Raising a lower bound a few operators at a time: 6 electrons in 5 orbitals of the molecule C#CN=N with its C2–N3 bond stretched to 2.45 Å

The molecule C₂H₂N₂ (SMILES C#CN=N, with its heavy atoms numbered from the left), with its C2–N3 bond stretched from 1.31 to 2.45 Å. Bond lengths in Å: C1–C2 1.21; N3–N4 1.22. We keep 6 electrons in 5 atom-centred combinations of RHF/6-31G* orbitals, and freeze the other 22. They are 1 = sp(C2→N3), 2 = p(N3→C2), 3 = sp(N4), 4 = pz(C1), 5 = pz(C2).

Let a_p and b_p remove an up and a down electron from orbital p, and E_pq = a_p†a_q + b_p†b_q. Then H = Σ h_pq E_pq + ½ Σ (pq|rs) (E_pq E_rs − δ_qr E_ps) is defined by these rounded integrals, with h_pq = h_qp and (pq|rs) = (qp|rs) = (rs|pq). Any others are set to zero. That can drop small repulsion integrals, apart from their mean field, which we add to h. With that and the rounding, this H is only a model of the active space. Energies are in millihartree.
h11 = −2036, h22 = −1807, h33 = −2144, h44 = −1368, h55 = −1780, h12 = −64, h13 = −3, h23 = 150, h45 = −159
(11|11) = 651, (11|22) = 284, (11|33) = 172, (11|44) = 287, (11|55) = 549, (22|22) = 689, (22|33) = 351, (22|44) = 151, (22|55) = 224, (33|33) = 811, (33|44) = 107, (33|55) = 142, (44|44) = 620, (44|55) = 355, (55|55) = 626
(12|12) = 5, (14|14) = 4, (15|15) = 73, (23|23) = 5, (45|45) = 7
(11|13) = −6, (11|23) = 5, (11|45) = −19, (22|12) = −20, (22|13) = −6, (22|23) = 14, (22|45) = −3, (33|12) = −14, (33|13) = −6, (33|23) = 7, (44|12) = −4, (44|23) = 2, (44|45) = −9, (55|12) = −3, (55|13) = −4, (55|23) = 4, (55|45) = −9
(14|15) = −11, (15|25) = 3

E₀ is the lowest energy of this finite-basis H for 6 electrons with total spin 0. ⟨H⟩ is linear in the moments γ_pq = ⟨E_pq⟩ and Γ(pq|rs) = ⟨E_pq E_rs⟩ − δ_qr γ_ps, the spin-free one- and two-electron reduced density matrices (RDMs). As H is real, we can take the state to be real, with γ_pq = γ_qp and Γ(pq|rs) = Γ(rs|pq) = Γ(qp|sr). Minimizing ⟨H⟩ over all values of the moments that meet a chosen set of necessary conditions is a semidefinite program, and gives a lower bound (the variational 2-RDM method, or bootstrap).

Our operators are the excitations E_pq, the triplet excitations M_pq = √6 b_p†a_q, the singlet pairs S_pq = b_q a_p + b_p a_q, the triplet pairs T_pq = √6 a_q a_p, the hole pairs S† and T†, and c_p = √2 a_p and c†. The square roots only clear fractions. Averaging a state over all directions of its spin leaves γ and Γ unchanged, so we always do so, for trial states too. Then γ and Γ determine the averages of our operators' products. Normal ordering gives
⟨E_pq†E_rs⟩ = δ_pr γ_qs + Γ(qp|rs)
⟨M_pq†M_rs⟩ = 3δ_pr γ_qs − Γ(qp|rs) − 2Γ(qs|rp)
⟨S_pq†S_rs⟩ = Γ(pr|qs) + Γ(ps|qr)

The N-representability conditions that we impose are:
- Sum rules, two for the number of electrons and one for the total spin: Σ γ_pp = 6, Σ_r Γ(pq|rr) = 5γ_pq and Σ_r Γ(pr|rq) = −γ_pq.
- Box bounds: 0 ≤ γ_pp ≤ 2, 0 ≤ Γ(pp|qq) ≤ 4, and any other γ is within ±1 and Γ within ±2.
- ⟨A†A⟩ ≥ 0 for each single operator A above.
- The square O†O has ⟨O†O⟩ ≥ 0 for every real combination O of the operators in a chosen basis, so that their moment matrix ⟨A†B⟩ is positive semidefinite. It has a block for each type of operator, and the constant 1 counts as type E. Complete blocks give the P (S, T), Q (S†, T†) and G (E, M) conditions.

This H is small enough to diagonalize, so we do that first. To make a trial state, we take the main kets of the exact lowest state, and optimize and round their amplitudes. This trial state, which we don't normalize, gives an upper bound. In its kets, pq creates the singlet pair a_p†b_q† + a_q†b_p†, and pp creates a_p†b_p†.
ψ = 100|12 33 45⟩ + 79|11 33 45⟩ + 69|12 33 55⟩ + 65|11 33 44⟩ + 61|12 33 44⟩ + 49|11 33 55⟩ + 36|13 22 45⟩ − 35|11 23 45⟩ + 31|22 33 45⟩ − 30|11 23 44⟩ + 26|22 33 55⟩ + 24|13 22 55⟩ + 23|13 22 44⟩ − 21|11 23 55⟩ + 17|22 33 44⟩ + 14|15 24 33⟩ + 9|11 22 45⟩ + 7|11 22 44⟩ + 5|11 22 55⟩ + 5|15 22 34⟩ − 5|33 44 55⟩
Its energy is U ≈ −7571.920, and its correlation energy, counted from the determinant of its most occupied natural orbitals, is 73. The orbitals hold 1.27, 0.90, 1.83, 1.00 and 1.00 electrons. By the gap we mean U minus the lower bound, and by a gain or loss a rise or fall of the lower bound. We also solve with complete blocks beforehand, and use that bound and E₀ to judge our progress and decide when to stop.

We start with these operators in the basis:
Complete blocks: S†, T†
The bound is then −7951.

At each step we look for single operators or small groups that would rule out the current minimizer, and shortlist them, mainly by cheap estimates that use ψ. We try each candidate by solving again, and keep the one that raises the bound most per operator. Those that we show or work through are picked afterwards: the winner, and a sample that favours large gains and violations. Choices are made before rounding, and ties or very near ties are broken arbitrarily. Gains, losses and computed bounds follow from the rounded gaps, so a very small gain or loss shows as zero. Moments, matrix entries, weights and other diagnostics are each rounded from unrounded values, so they can disagree in the last digits, or show as zero when small. Numbers are computed in floating point unless they are called proved. Proved bounds are rounded outwards, and the windows between them come from the printed numbers, as do percentages. By the minimizer we mean the optimal moments, taken near their analytic centre if they aren't unique.

The dual solution is a certificate: it writes ⟨H⟩ as the bound plus nonnegative terms, such as weighted squares. A term's slack is its value in ψ, so the slacks add up to the gap and show where the bound, or ψ, falls short. In a tight certificate, an operator's square can therefore have a large weight only if the operator nearly annihilates ψ. A certificate's split into squares isn't unique, so squares that we quote in different places can come from different splits.

Step 1. The gap is 379. We try 22 candidates, and show 9.
Slack in each block or other part of the certificate, leaving out any that rounds to zero: box bounds 24, single operators 117, S† 173, T† 65.
Terms with most slack, taking at most one from each block: the square of S23† + 0.7 S22† − 0.31 S12† + 0.29 S33† + … with weight 58 has 91; the square of M14 with weight 62 has 59; the square of T35† − 0.98 T34† − 0.79 T25† + 0.78 T24† + … with weight 33 has 46.
(a) The minimizer has Γ(22|23) = −0.83 (−0.23 in ψ; coefficient 28 in ⟨H⟩, counting every term with this moment), Γ(22|33) = 0.63 (1.54 in ψ), Γ(23|33) = −0.83 (−0.40 in ψ; coefficient 14 in ⟨H⟩), Γ(22|22) = 0, Γ(23|23) = 0.00, Γ(23|32) = −0.32 and Γ(33|33) = 0.63. For O = S23 + 0.9 S22 + 0.5 S33,
⟨O†O⟩ = [Γ(22|33) + Γ(23|32)] + 1.62Γ(22|22) + 0.5Γ(33|33) + 3.6Γ(22|23) + 2Γ(23|33) + 1.8Γ(23|23) = 0.31 + 0.00 + 0.32 − 2.99 − 1.66 + 0.00 = −4.02, against 0.54 in ψ.
Adding S22, S23 and S33 gains 151.
(b) The minimizer has Γ(44|45) = 0.99 (0.47 in ψ; coefficient −18 in ⟨H⟩), Γ(44|44) = 0 (0.34 in ψ), Γ(44|55) = 0.03 (0.67 in ψ) and Γ(45|54) = 0.03. For O = S44 − S45,
⟨O†O⟩ = 2Γ(44|44) + [Γ(44|55) + Γ(45|54)] − 4Γ(44|45) = 0.00 + 0.06 − 3.96 = −3.90, against 0.12 in ψ.
Adding S44 and S45 gains 154.
(c) The minimizer has Γ(22|45) = 0.49 (0.83 in ψ; coefficient −6 in ⟨H⟩), Γ(22|44) = 1.47 (0.87 in ψ), Γ(22|55) = 1.51 (0.92 in ψ), γ44 = 1.00, γ45 = 0.99, γ55 = 1.00, Γ(24|42) = 0.01, Γ(24|52) = −0.98 and Γ(25|52) = −0.03. For O = M24 − M25,
⟨O†O⟩ = [3γ44 − 2Γ(22|44) − Γ(24|42)] + [3γ55 − 2Γ(22|55) − Γ(25|52)] − 2[3γ45 − 2Γ(22|45) − Γ(24|52)] = 0.05 + 0.01 − 5.94 = −5.88, against 0.20 in ψ.
Adding M24 and M25 gains 218.
Gains from other candidates: E22, E54 and E55 → 138; E44 and E45 → 114; E54 and E55 → 72; M24, M25 and M35 → 229; M24 and M35 → 128; S44, S45 and S55 → 199.
We keep M24 and M25. The operator M24 − M25 takes an electron from the antibonding combination of pz(C1) and pz(C2), φ4 − φ5 (where φ_p is orbital p), which holds only 0.07 electrons. So its square averages to only 0.20 in ψ, against 1.8 for M24 alone. The new certificate has M24 in the square of M25 − 0.92 M24, with weight 47, and its cross terms with M24 supply −260 of the coefficient −318 of γ45 in ⟨H⟩.

Step 2. The gap is 160.8. We try 22 candidates, and show 9.
(a) The minimizer has Γ(22|23) = −0.50 (−0.23 in ψ; coefficient 28 in ⟨H⟩), Γ(22|22) = 0 (0.22 in ψ), Γ(12|22) = 0.46 (0.27 in ψ; coefficient −40 in ⟨H⟩), Γ(11|22) = 1.10, Γ(12|21) = 0.17, Γ(12|23) = −0.40, Γ(13|22) = 0.58, Γ(22|33) = 1.33 and Γ(23|32) = −0.65. For O = S22 + 0.6 S23 − 0.4 S12,
⟨O†O⟩ = 2Γ(22|22) + 0.36[Γ(22|33) + Γ(23|32)] + 0.16[Γ(11|22) + Γ(12|21)] + 2.4Γ(22|23) − 1.6Γ(12|22) − 0.48[Γ(12|23) + Γ(13|22)] = 0.00 + 0.24 + 0.20 − 1.20 − 0.74 − 0.09 = −1.59, against 0.05 in ψ.
Adding S12, S22 and S23 gains 49.7.
(b) The minimizer has Γ(22|55) = 1.46 (0.92 in ψ) and Γ(24|25) = 0.18 (0.00 in ψ; coefficient 0 in ⟨H⟩). For A = M24, B = M25 and C = M52,
⟨A†A⟩ = 3γ44 − 2Γ(22|44) − Γ(24|42) = 0.90
⟨A†B⟩ = 3γ45 − 2Γ(22|45) − Γ(24|52) = 0.83, ⟨B†B⟩ = 3γ55 − 2Γ(22|55) − Γ(25|52) = 0.77
⟨A†C⟩ = −3Γ(24|25) = −0.53, ⟨B†C⟩ = −3Γ(25|25) = 0.42, ⟨C†C⟩ = 3γ22 − 2Γ(22|55) − Γ(25|52) = 0.56
So O = A − B + 0.9C has ⟨O†O⟩ = −1.2, against 1.2 in ψ.
Adding M52 gains 7.2.
(c) The minimizer has Γ(33|55) = 1.99 (1.84 in ψ), Γ(23|54) = −0.48 (−0.39 in ψ; coefficient 0 in ⟨H⟩), Γ(24|42) = 0.08 (−0.52 in ψ; coefficient 0 in ⟨H⟩), γ44 = 0.96, γ55 = 1.04, Γ(22|44) = 0.95, Γ(24|53) = 0.17 and Γ(35|53) = −0.87. For O = M35 − 0.6 M24,
⟨O†O⟩ = [3γ55 − 2Γ(33|55) − Γ(35|53)] + 0.36[3γ44 − 2Γ(22|44) − Γ(24|42)] + 1.2[2Γ(23|54) + Γ(24|53)] = 0.01 + 0.32 − 0.95 = −0.62, against 0.16 in ψ.
Adding M35 gains 10.6.
Gains from other candidates: E22, E23 and E55 → 26.9; M15 → 0.4; M41 → 9.1; M41 and M42 → 19.1; M41, M42 and M43 → 30.8; S22 and S23 → 26.7.
We keep S12, S22 and S23. To see why S22 and S12 go together, note that S22|22 33 45⟩ = S12|12 33 45⟩. These kets have amplitudes 31 and 100 in ψ, so they cancel in S22 − 0.31 S12. Its square averages to 0.23 in ψ, against 0.45 for S22 alone. The new certificate has S12 in the square of S22 + 0.63 S23 − 0.43 S12, with weight 69.

Step 3. The gap is 111.1. We try 22 candidates, and show 10.
Slack by part: box bounds 4, single operators 5, M 4, S 4, S† 58, T† 36.
Terms with most slack: the square of S44† + 0.65 S11† + 0.31 S45† + 0.28 S55† + … with weight 49 has 26; the square of T15† + 0.49 T14† + 0.18 T24† + 0.15 T34† + … with weight 50 has 23.
(a) The minimizer has Γ(15|24) = −0.71 (0.01 in ψ; coefficient 0 in ⟨H⟩), Γ(14|25) = −0.71 (0.01 in ψ; coefficient 0 in ⟨H⟩), γ11 = 1.22, γ55 = 1.00, Γ(11|44) = 1.61, Γ(14|41) = −0.80, Γ(22|55) = 1.28 and Γ(25|52) = −0.81. For O = M25 − M41,
⟨O†O⟩ = [3γ55 − 2Γ(22|55) − Γ(25|52)] + [3γ11 − 2Γ(11|44) − Γ(14|41)] + 2[Γ(14|25) + 2Γ(15|24)] = 1.25 + 1.24 − 4.26 = −1.77, against 3.3 in ψ.
Adding M41 gains 8.8.
(b) The minimizer has Γ(44|44) = 0 (0.34 in ψ), Γ(14|24) = 0.26 (−0.01 in ψ; coefficient 0 in ⟨H⟩), Γ(11|22) = 1.16, Γ(12|21) = 0.38, Γ(44|45) = 0.55, Γ(44|55) = 0.76 and Γ(45|54) = 0.76. For O = S44 − 0.7 S45 − 0.6 S12,
⟨O†O⟩ = 2Γ(44|44) + 0.49[Γ(44|55) + Γ(45|54)] + 0.36[Γ(11|22) + Γ(12|21)] − 2.8Γ(44|45) − 2.4Γ(14|24) + 0.84[Γ(14|25) + Γ(15|24)] = 0.00 + 0.74 + 0.55 − 1.54 − 0.62 − 1.19 = −2.06, against 0.53 in ψ.
Adding S44 and S45 gains 26.5, and separately they gain 7.5 and 8.5.
(c) The minimizer has Γ(14|25) = −0.71 (0.01 in ψ; coefficient 0 in ⟨H⟩) and Γ(15|25) = 0.48 (−0.01 in ψ; coefficient 6 in ⟨H⟩). For A = M24, B = M25 and C = M51,
⟨A†A⟩ = 3γ44 − 2Γ(22|44) − Γ(24|42) = 1.59
⟨A†B⟩ = 3γ45 − 2Γ(22|45) − Γ(24|52) = 1.40, ⟨B†B⟩ = 3γ55 − 2Γ(22|55) − Γ(25|52) = 1.24
⟨A†C⟩ = −2Γ(14|25) − Γ(15|24) = 2.13, ⟨B†C⟩ = −3Γ(15|25) = −1.44, ⟨C†C⟩ = 3γ11 − 2Γ(11|55) − Γ(15|51) = 2.70
So O = A − 0.9B − 0.8C has ⟨O†O⟩ = −3.7, against 1.6 in ψ.
Adding M51 gains 9.0.
Gains from other candidates: M42 → 7.7; M42 and M51 → 9.1; M52 → 8.2; S11, S44 and S45 → 31.2; S45 → 8.5; S45 and S55 → 8.8; S55 → 8.5.
We keep S44 and S45. The operator S45 − S44 takes an electron from the antibonding combination of pz(C2) and pz(C1), φ5 − φ4, which holds only 0.07 electrons. So its square averages to only 0.12 in ψ, against 1.3 for S45 alone. The new certificate has S45 in the square of S44 − 0.54 S45 + 0.11 S22 − 0.08 S12 + …, with weight 35.

Step 4. The gap is 84.6. We try 22 candidates, and show 9.
(a) The minimizer has Γ(55|55) = 0.135 (0.33 in ψ), Γ(44|55) = 0.82, Γ(45|54) = 0.82 and Γ(45|55) = 0.387. For O = S55 − 0.5 S45,
⟨O†O⟩ = 2Γ(55|55) + 0.25[Γ(44|55) + Γ(45|54)] − 2Γ(45|55) = 0.270 + 0.410 − 0.774 = −0.094, against 0.062 in ψ.
Adding S55 gains 1.3.
(b) The minimizer has Γ(22|23) = −0.31 (−0.23 in ψ; coefficient 28 in ⟨H⟩). For A = S22, B = S23, C = S12 and D = S33,
⟨A†A⟩ = 2Γ(22|22) = 0.556
⟨A†B⟩ = 2Γ(22|23) = −0.617, ⟨B†B⟩ = Γ(22|33) + Γ(23|32) = 0.91
⟨A†C⟩ = 2Γ(12|22) = 0.52, ⟨B†C⟩ = Γ(12|23) + Γ(13|22) = −0.10, ⟨C†C⟩ = Γ(11|22) + Γ(12|21) = 1.55
⟨A†D⟩ = 2Γ(23|23) = 0.02, ⟨B†D⟩ = 2Γ(23|33) = −0.88, ⟨C†D⟩ = 2Γ(13|23) = −0.03, ⟨D†D⟩ = 2Γ(33|33) = 3.14
So O = A + 0.8B − 0.3C + 0.2D has ⟨O†O⟩ = −0.12, against 0.058 in ψ.
Adding S33 gains 5.9.
(c) The minimizer has γ55 = 0.942 (1.00 in ψ), Γ(35|53) = −0.85 (−0.91 in ψ; coefficient 0 in ⟨H⟩), γ44 = 1.02, Γ(22|44) = 0.64, Γ(23|54) = −0.39, Γ(24|42) = −0.28, Γ(24|53) = 0.15 and Γ(33|55) = 1.836. For O = M35 − 0.3 M24,
⟨O†O⟩ = [3γ55 − 2Γ(33|55) − Γ(35|53)] + 0.09[3γ44 − 2Γ(22|44) − Γ(24|42)] + 0.6[2Γ(23|54) + Γ(24|53)] = 0.00 + 0.19 − 0.38 = −0.19, against 0.032 in ψ.
Adding M35 gains 2.7.
Gains from other candidates: E11, E44 and E54 → 4.2; E22, E23 and E55 → 7.2; M14 → 0.4; M41 → 0.2; S11 → 4.7; S11 and S55 → 6.7.
We keep S33, which takes a singlet pair from sp(N4).

Step 5. The gap is 78.7. We try 22 candidates, and show 12.
Slack by part: single operators 1, M 4, S 4, S† 35, T† 35.
Terms with most slack: the square of T15† + 0.69 T24† + 0.54 T14† + 0.51 T34† + … with weight 26 has 21; the square of S44† + 0.9 S11† + 0.63 S55† + 0.61 S45† + … with weight 38 has 14.
(a) The minimizer has Γ(14|41) = −0.92 (−0.55 in ψ; coefficient 4 in ⟨H⟩), Γ(14|51) = −0.48 (−0.59 in ψ; coefficient −22 in ⟨H⟩), γ44 = 1.01, γ45 = 0.84, γ55 = 0.94 and Γ(15|51) = −0.38. For O = E14 − 0.5 E15,
⟨O†O⟩ = [γ44 + Γ(14|41)] + 0.25[γ55 + Γ(15|51)] − [γ45 + Γ(14|51)] = 0.090 + 0.140 − 0.360 = −0.130, against 0.19 in ψ.
Adding E14 and E15 gains 2.7.
(b) The minimizer has Γ(14|15) = 0.20 (0.01 in ψ; coefficient −22 in ⟨H⟩) and Γ(44|44) = 0.22 (0.34 in ψ). For A = S44, B = S45, C = S11 and D = S12,
⟨A†A⟩ = 2Γ(44|44) = 0.44
⟨A†B⟩ = 2Γ(44|45) = 0.85, ⟨B†B⟩ = Γ(44|55) + Γ(45|54) = 1.66
⟨A†C⟩ = 2Γ(14|14) = −0.19, ⟨B†C⟩ = 2Γ(14|15) = 0.41, ⟨C†C⟩ = 2Γ(11|11) = 1.24
⟨A†D⟩ = 2Γ(14|24) = 0.02, ⟨B†D⟩ = Γ(14|25) + Γ(15|24) = −0.11, ⟨C†D⟩ = 2Γ(11|12) = 0.91, ⟨D†D⟩ = Γ(11|22) + Γ(12|21) = 1.55
So O = A − 0.6B + 0.5C − 0.3D has ⟨O†O⟩ = −0.29, against 0.10 in ψ.
Adding S11 gains 5.9.
(c) The minimizer has γ55 = 0.939 (1.00 in ψ), Γ(22|44) = 0.58, Γ(23|54) = −0.35, Γ(24|42) = −0.27, Γ(24|53) = 0.14, Γ(33|55) = 1.834 and Γ(35|53) = −0.87. For O = M35 − 0.2 M24,
⟨O†O⟩ = [3γ55 − 2Γ(33|55) − Γ(35|53)] + 0.04[3γ44 − 2Γ(22|44) − Γ(24|42)] + 0.4[2Γ(23|54) + Γ(24|53)] = 0.019 + 0.086 − 0.224 = −0.119, against 0.060 in ψ.
Adding M35 gains 1.4.
Gains from other candidates: E12, E22 and E55 → 8.0; E22, E54 and E55 → 7.0; M14 → 0.3; M41 → 0.2; M44 and M45 → 1.1; M45 and M54 → 1.1; M52 → 0.1; S11 and S55 → 8.4; S55 → 2.1.
We keep S11, which takes a singlet pair from sp(C2→N3).

In tables, O combines the new operators, and perhaps some already in the basis, so that its square has a negative average at the minimizer.

Step 6. The gap is 72.8. We try 22 candidates, and show 9.
The off-diagonal moments that lower the minimizer's energy most, relative to ψ, are Γ(15|15) = −0.05 (−0.01 in ψ; coefficient 73 in ⟨H⟩).
add | O | ⟨O†O⟩ | in ψ | gain
E11, E44 | E44 − 0.8 E11 | −0.30 | 0.45 | 2.0
E14, E15 | E14 − 0.5 E15 | −0.055 | 0.19 | 0.6
E22, E54, E55 | E55 − 0.7 E22 − 0.4 E54 | −0.46 | 0.20 | 12.2
E22, E55 | E55 − 0.9 E22 | −0.29 | 0.58 | 3.1
E32, E44 | E32 + 0.5 E44 | −0.050 | 0.14 | 0.9
M34 | M34 − 0.7 M25 | −0.11 | 0.17 | 1.2
M35 | M35 − 0.2 M24 | −0.13 | 0.060 | 1.2
M52 | M25 − 0.6 M24 − 0.2 M52 | −0.028 | 0.34 | 0.4
S55 | S55 − 0.5 S45 | −0.24 | 0.062 | 2.5
We keep E22, E54 and E55. The operator E54 − E55 takes an electron from the antibonding combination of pz(C1) and pz(C2), φ4 − φ5, which holds only 0.07 electrons. So its square averages to only 0.19 in ψ, against 1.7 for E54 alone. The new certificate has E54 in the square of E55 − 0.6 E22 − 0.41 E54, with weight 44.

Step 7. The gap is 60.6. We try 23 candidates, and show 8.
(a) The minimizer has Γ(11|55) = 0.72 (1.23 in ψ) and Γ(11|44) = 1.50 (1.31 in ψ). For A = E44, B = E11, C = E54 and D = E55,
⟨A†A⟩ = γ44 + Γ(44|44) = 1.25
⟨A†B⟩ = Γ(11|44) = 1.50, ⟨B†B⟩ = γ11 + Γ(11|11) = 1.79
⟨A†C⟩ = Γ(44|45) = 0.44, ⟨B†C⟩ = Γ(11|45) = 1.18, ⟨C†C⟩ = γ44 + Γ(45|54) = 1.80
⟨A†D⟩ = Γ(44|55) = 0.80, ⟨B†D⟩ = Γ(11|55) = 0.72, ⟨C†D⟩ = γ45 + Γ(45|55) = 1.25, ⟨D†D⟩ = γ55 + Γ(55|55) = 1.19
So O = A − 0.9B + 0.7C − 0.7D has ⟨O†O⟩ = −0.84, against 0.37 in ψ.
Adding E11 and E44 gains 29.5, and separately they gain 9.3 and 1.1.
(b) The minimizer has Γ(11|55) = 0.72 (1.23 in ψ), Γ(14|51) = −0.46 (−0.59 in ψ; coefficient −22 in ⟨H⟩), Γ(11|44) = 1.50, Γ(11|45) = 1.18, Γ(14|41) = −0.83 and Γ(15|51) = −0.47. For O = S15 − 0.7 S14,
⟨O†O⟩ = [Γ(11|55) + Γ(15|51)] + 0.49[Γ(11|44) + Γ(14|41)] − 1.4[Γ(11|45) + Γ(14|51)] = 0.25 + 0.33 − 1.01 = −0.43, against 0.061 in ψ.
Adding S14 and S15 gains 11.0, though neither helps alone.
(c) The minimizer has Γ(45|55) = 0.36 (0.46 in ψ; coefficient −18 in ⟨H⟩), Γ(44|55) = 0.80 (0.67 in ψ), Γ(45|54) = 0.80 (0.65 in ψ; coefficient 7 in ⟨H⟩), γ44 = 1.00, γ45 = 0.90, γ55 = 0.94 and Γ(55|55) = 0.25. For O = M54 − 0.6 M55,
⟨O†O⟩ = [3γ44 − 2Γ(44|55) − Γ(45|54)] + 0.36[3γ55 − 3Γ(55|55)] − 1.2[3γ45 − 3Γ(45|55)] = 0.60 + 0.75 − 1.94 = −0.59, against 0.060 in ψ.
Adding M54 and M55 gains 8.7, though neither helps alone.
Gains from other candidates: E11 → 9.3; E32 → 0.5; M35 → 0.0; M45 and M54 → 3.9; S55 → 5.0.
We keep E11 and E44.

Step 8. The gap is 31.1. We try 22 candidates, and show 7.
Terms with most slack: the square of E44 + 0.94 E54 − 0.91 E55 − 0.77 E11 + … with weight 47 has 13; the square of S15† − 0.56 S24† − 0.5 S14† + 0.49 S25† + … with weight 33 has 6.
(a) The minimizer has Γ(55|55) = 0.247 (0.33 in ψ), Γ(25|25) = −0.070 (0.00 in ψ; coefficient 0 in ⟨H⟩), Γ(22|22) = 0.23, Γ(24|24) = 0.00, Γ(44|44) = 0.325 and Γ(45|45) = 0.296. For O = S55 − 0.8 S44 + 0.3 S22,
⟨O†O⟩ = 2Γ(55|55) + 1.28Γ(44|44) + 0.18Γ(22|22) − 3.2Γ(45|45) + 1.2Γ(25|25) − 0.96Γ(24|24) = 0.494 + 0.416 + 0.041 − 0.947 − 0.084 + 0.000 = −0.080, against 0.090 in ψ.
Adding S55 gains 1.2.
(b) The minimizer has Γ(44|55) = 0.73 (0.67 in ψ) and Γ(55|55) = 0.25 (0.33 in ψ). For A = E44, B = E55, C = E45 and D = E54,
⟨A†A⟩ = γ44 + Γ(44|44) = 1.360
⟨A†B⟩ = Γ(44|55) = 0.727, ⟨B†B⟩ = γ55 + Γ(55|55) = 1.192
⟨A†C⟩ = γ45 + Γ(44|45) = 1.392, ⟨B†C⟩ = Γ(45|55) = 0.406, ⟨C†C⟩ = γ55 + Γ(45|54) = 1.67
⟨A†D⟩ = Γ(44|45) = 0.479, ⟨B†D⟩ = γ45 + Γ(45|55) = 1.319, ⟨C†D⟩ = Γ(45|45) = 0.296, ⟨D†D⟩ = γ44 + Γ(45|54) = 1.76
So O = A − B − 0.7C + 0.6D has ⟨O†O⟩ = −0.087, against 0.038 in ψ.
Adding E45 gains 11.5.
Gains from other candidates: E12 → 0.9; E14, E15 and E51 → 2.4; E32 → 0.2; M11, M21 and M45 → 4.3; M44 and M45 → 0.7.
We keep E45, which moves an electron from pz(C2) to pz(C1). The operator E45 − E44 takes an electron from the antibonding combination of pz(C2) and pz(C1), φ5 − φ4, which holds only 0.07 electrons. So its square averages to only 0.19 in ψ, against 1.6 for E45 alone. The new certificate has E45 in the square of E44 + 0.66 E54 − 0.65 E55 − 0.43 E45 + …, with weight 98, and its cross terms with E45 supply −83 of the coefficient −318 of γ45 in ⟨H⟩.

Step 9. The gap is 19.56. We try 23 candidates, and show 6.
Slack by part: single operators 1.1, E 2.1, S 2.2, S† 12.4, T† 1.8.
Terms with most slack: the square of S15† + 0.59 S25† − 0.45 S14† − 0.4 S24† + … with weight 25 has 4.0; the square of E44 + 0.66 E54 − 0.65 E55 − 0.44 E11 + … with weight 98 has 2.1.
Off the diagonal, the energy is lowered most by Γ(15|15) = −0.12 (−0.01 in ψ; coefficient 73 in ⟨H⟩), Γ(14|15) = 0.09 (0.01 in ψ; coefficient −22 in ⟨H⟩), Γ(14|51) = −0.52 (−0.59 in ψ; coefficient −22 in ⟨H⟩) and Γ(15|52) = −0.46 (−0.36 in ψ; coefficient 6 in ⟨H⟩).
add | O | ⟨O†O⟩ | in ψ | gain
E12 | E44 − 0.7 E11 + 0.6 E12 − 0.6 E45 | −0.20 | 0.13 | 0.61
E14, E15 | E15 − 0.8 E14 | −0.064 | 0.034 | 0.25
E14, E15, E51 | E15 − 0.8 E14 + 0.3 E51 | −0.13 | 0.076 | 0.53
M35 | M35 − 0.3 M24 | −0.17 | 0.032 | 1.36
S13 | S23 + 0.9 S22 − 0.5 S13 − 0.3 S12 + 0.3 S33 | −0.18 | 0.063 | 1.92
S55 | S55 − 0.6 S45 + 0.5 S11 − 0.5 S12 | −0.57 | 0.081 | 2.90
We keep S55, which takes a singlet pair from pz(C2). The operator S55 − S45 takes an electron from the antibonding combination of pz(C2) and pz(C1), φ5 − φ4, which holds only 0.07 electrons. So its square averages to only 0.12 in ψ, against 0.66 for S55 alone. The new certificate has S55 in the square of S45 − 0.99 S44 − 0.44 S55 − 0.41 S11 + …, with weight 15.

Step 10. The gap is 16.66. We try 22 candidates, and show 6.
add | O | ⟨O†O⟩ | in ψ | gain
E12 | E11 − 0.9 E44 − 0.7 E12 + 0.4 E45 − 0.3 E22 | −0.11 | 0.10 | 0.33
E13 | E44 − 0.66 E11 − 0.4 E22 + 0.4 E54 − 0.3 E45 + 0.22 E13 | −0.0073 | 0.012 | 0.20
E32 | E44 − 0.8 E32 − 0.7 E11 − 0.5 E45 + 0.5 E54 − 0.5 E55 | −0.021 | 0.036 | 0.04
M12, M13, M54, M55 | M54 + 0.9 M12 − 0.6 M55 + 0.3 M13 | −0.64 | 0.12 | 3.94
M15, M34 | M34 + 0.5 M15 | −0.062 | 0.076 | 0.23
S13 | S11 − 0.8 S12 − 0.4 S13 + 0.05 S33 | −0.053 | 0.029 | 0.80
We keep M12, M13, M54 and M55. Note that M54|12 33 44⟩ = M55|12 33 45⟩. These kets have amplitudes 61 and 100 in ψ, so they cancel in M54 − 0.61 M55. Its square averages to 0.056 in ψ, against 1.0 for M54 alone. The new certificate has M55 in the square of M54 − 0.69 M55 + 0.49 M12 + 0.19 M13, with weight 14, and its cross terms with M55 supply −59 of the coefficient −318 of γ45 in ⟨H⟩.

Step 11, showing only what we keep:
step | gap | add | O | ⟨O†O⟩ | in ψ | gain
11 | 12.72 | S13 | S11 − 0.8 S12 − 0.8 S13 + 0.5 S23 + 0.2 S33 | −0.14 | 0.068 | 1.02

Step 12. The gap is 11.70. We try 35 candidates, and show 5.
Slack by part: single operators 1.1, E 1.4, M 0.5, S 1.3, S† 5.5, T† 1.9.
Terms with most slack: the square of S24† − 0.96 S15† + 0.26 S14† + 0.22 S34† + … with weight 22 has 2.3; the square of E44 + 0.54 E54 − 0.49 E55 − 0.47 E45 + … with weight 127 has 1.4.
Off the diagonal, the energy is lowered most by Γ(15|15) = −0.05 (−0.01 in ψ; coefficient 73 in ⟨H⟩), Γ(15|51) = −0.75 (−0.71 in ψ; coefficient 73 in ⟨H⟩) and Γ(14|15) = 0.07 (0.01 in ψ; coefficient −22 in ⟨H⟩).
Gains from some candidates: E15 and E24 → 0.34; E15, E24, E25 and E34 → 0.88; E33 → 0.08; M11 and M21 → 0.18; M21 → 0.09.
A larger group can help where its members can't. So when progress is slow, we may also add many of a block's operators at once, and repeatedly drop those that the certificate needs least. Of the groups along the way that are small enough for one step (never over 14) and keep over 15% of the gain that the pruning starts with, we take the one that gains most per operator. Blocks that are hardly violated or lack fewer than four operators are left out. A dash means that the operators added gain too little to be worth pruning, or that pruning left no such group.
block | lowest eigenvalue if complete | missing operators | gain from all | group left by pruning | its gain | per operator
E | −0.10 | 20 | 6.05 | E12, E13, E14, E15, E21, E23, E24, E25, E42 | 4.15 | 0.46
M | −0.19 | 19 | 1.01 | M11, M21, M32, M45 | 0.76 | 0.19
S | −0.061 | 6 | 1.10 | S14, S15, S24, S35 | 0.94 | 0.24
We keep E12, E13, E14, E15, E21, E23, E24, E25 and E42.

With 30 operators added, the bound is −7579.47 and the gap is 7.55. We stop here to keep the program small.

Gains from completing one block: E → 1.90; M → 1.78; S → 0.23; T → 0.00.
Completing every block, which gives all of P, Q and G, would leave a gap of 4.32. Adding the T1 and T2 conditions as well, ⟨O†O + OO†⟩ ≥ 0 for every cubic O, would leave 0.351.

A cheaper search takes the candidate with the highest score per operator at each step, without trying the others. Let −v be the lowest eigenvalue that the candidate's block would have at the minimizer, and s the average in ψ of that eigenvector's square. To offset the factors √6, we divide the violations in blocks M, T and T† by 3 before comparing them. From the same start, each score picks up to 14 operators, and stops sooner if it finds no candidate that fits. These are its picks, and the gap after each:
By the violation v: S44 and S45 → 225.4; S55 → 179.8; S12 → 164.8; S22 and S23 → 84.1; S11 → 78.4; E11 and E44 → 67.8; E54 and E55 → 39.2; E12 → 37.6; S33 → 29.11; E45 → 17.19.
By the relative violation v/(v + s): M34 and M35 → 280.5; M15 → 274.7; M24 → 221.9; M25 → 145.7; M51 → 133.4; S44 and S45 → 120.2; S55 → 119.2; S22 and S23 → 92.9; S12 → 79.6; S11 → 76.1; S33 → 69.7.
By their product v²/(v + s): S44 and S45 → 225.4; S55 → 179.8; S12 and S22 → 145.7; S23 → 84.1; S11 → 78.4; E11, E12 and E44 → 63.3; S14 and S15 → 39.5; E21 and E54 → 30.3.
The search above left 31.1 after 14 operators.

The sum-of-squares certificate for the conditions that we chose, rounded to rational numbers and verified in exact arithmetic, proves E₀ ≥ −7579.48. These are some of its main squares:
weight | operator | slack
200 | S23† − 0.38 S22† + 0.08 S12† + … | 0.2
131 | E44 + 0.47 E54 − 0.43 E11 − 0.38 E45 + … | 0.7
84 | E22 + 0.57 E12 − 0.57 E55 − 0.48 E11 + … | 0.5
71 | S22 + 0.67 S23 − 0.34 S12 + 0.15 S33 + … | 0.3
30 | S45 − 0.98 S55 − 0.48 S44 − 0.27 S11 + … | 0.7
30 | M54 − 0.68 M55 + 0.38 M12 + 0.12 M13 | 0.8

With the trial state, we have proved −7579.48 ≤ E₀ ≤ −7571.91, a window of 7.57, or 10% of ψ's correlation energy. Our earlier diagonalization gave E₀ ≈ −7572.21, so the lower bound is off by 7.27 and the upper by 0.30.